Exactly solvable pieces for the spin-1/2 Heisenberg model on a bond-depleted diamond lattice, J = (1, −1/4, 1/4)

Spins 1/2 sit on an infinite diamond lattice with 1/3 of its bonds removed. Its 3D cell has six sites (A1, A2, B1 to B4), and B2(0,1,1) is B2 shifted by (0,1,1) cells. Each cell's eight bonds form three symmetry classes:
class 1, J₁ = 1: A1–B1, A1–B4, A2–B2, A2–B3 (making three-site paths)
class 2, J₂ = −1/4: B1–B2(0,1,1), B3–B4(1,0,1) (making dimers)
class 3, J₃ = 1/4: A1–A2, A1–A2(−1,0,0) (making chains)
H = Σ J Sᵢ·Sⱼ counts each bond once, with ħ = 1. Bound the ground-state energy per site, e.

Decimal bounds are rounded outwards (lower ones down, upper ones up). Gaps and percentages come from the printed numbers.

Let cₖ be the mean of ⟨S·S⟩ over class k. The classes have 2/3, 1/3 and 1/3 bonds per site, so e = (2/3)c₁ − (1/12)c₂ + (1/12)c₃. An operator inequality on a small piece, averaged over its symmetry copies, constrains c₁, c₂ and c₃ in any state. Minimizing e under such constraints gives a lower bound. A piece's sites are numbered as listed, and a sum of spins shares its letter with its quantum number.

Single bonds allow −3/4 ≤ c₁, c₂, c₃ ≤ 1/4, so e ≥ −7/12, with the optimum c = (−3/4, 1/4, −3/4).

Stars.
(a) On the two-arm star {A1, B1, B4}, K = S₂+S₃ and T = S₁+K give S₁·K = (1/2)T(T+1) − (1/2)K(K+1) − 3/8, with minimum −1 at (K, T) = (1, 1/2) (next 0 at (0, 1/2), then 1/2 at (1, 3/2)). Its two bonds of class 1 give 2c₁ ≥ −1, which the last optimum's −3/2 violates.
(b) On the three-arm star {A1, A2, B1, B4}, K = S₂+S₃+S₄ and T = S₁+K give S₁·K = (1/2)T(T+1) − (1/2)K(K+1) − 3/8, with minimum −5/4 at (K, T) = (3/2, 1) (next −3/4 at (1/2, 0), then 1/4 at (1/2, 1)). Its bonds 1–3, 1–4 (class 1) and 1–2 (class 3) give 2c₁ + c₃ ≥ −5/4, which the last optimum's −9/4 violates.
By c₂ ≤ 1/4, (a) and (b), e = (1/12)(−c₂) + (1/4)(2c₁) + (1/12)(2c₁ + c₃) ≥ −1/48 − 1/4 − 5/48 = −3/8, now at c = (−1/2, 1/4, −1/4).

Trial states give upper bounds.
Put A2, B1 and B4 down and A1, B2 and B3 up, reversing with each step along the third axis. Then 4 of 4, 0 of 2 and 2 of 2 bonds are antiparallel, so c = (−1/4, 1/4, −1/4) and e ≤ −5/24 < −0.2083.
On each antiparallel bond of class 1, with i up and j down, now apply exp(−2iθ SˣᵢSʸⱼ), and write s = sin θ, u = cos θ. These gates commute, and a partner of spin S shortens a site's mean spin by u^(2S). Summing 2S over a site's partners gives m = 2 (A1, A2) and 1 (B1, B2, B3, B4). With g = uᵐ⁻¹, a gated bond's ⟨S·S⟩ is multiplied by gᵢgⱼ + s(gᵢ + gⱼ), and any other's by u^(2S) for each partner that its ends don't share:
  c₁ = −(1/4)u − (1/4)s − (1/4)su
  c₂ = (1/4)u²
  c₃ = −(1/4)u⁴
At s = 0.65, c ≈ (−0.47597, 0.14438, −0.08338) and e ≤ −0.3362.
Or isolate the two-arm stars {A1, B1, B4} and {A2, B2, B3}, repeated in every cell. Rotation-averaged ground states make all other bonds vanish. On {A1, B1, B4}, the levels are those of (a). So e ≤ (−2 × 1)/6 = −1/3 < −0.3333.

Each row keeps the pieces above it, except in the last column. Gaps run from the exact fractions above to the −0.3362 of the gated state, relative to its magnitude.
pieces added | inequalities kept for these pieces (the strongest for each left side) | e ≥ | gap | e ≥ from these and single bonds
single bonds | 6 | −0.5834 | 74% | −0.5834
stars | 6 | −0.3750 | 12% | −0.3750
Of the inequalities kept in all rows together, four aren't printed above, as no bound in the table needs them.

So −0.3750 ≤ e ≤ −0.3362. The gated state leaves slack 0.1056 in c₂ ≤ 1/4, 0.0481 in (a) and 0.2147 in (b). Multiplied by 1/12, 1/4 and 1/12, that is 23%, 31% and 46% of the gap of 0.0388. With e ≤ −0.3362, the inequalities above force −0.500 ≤ c₁ ≤ −0.422; c₂ ≥ −0.216; −0.406 ≤ c₃ ≤ 0.216. Separable pairs have c₁ ≥ −1/4, so there are entangled bonds in class 1.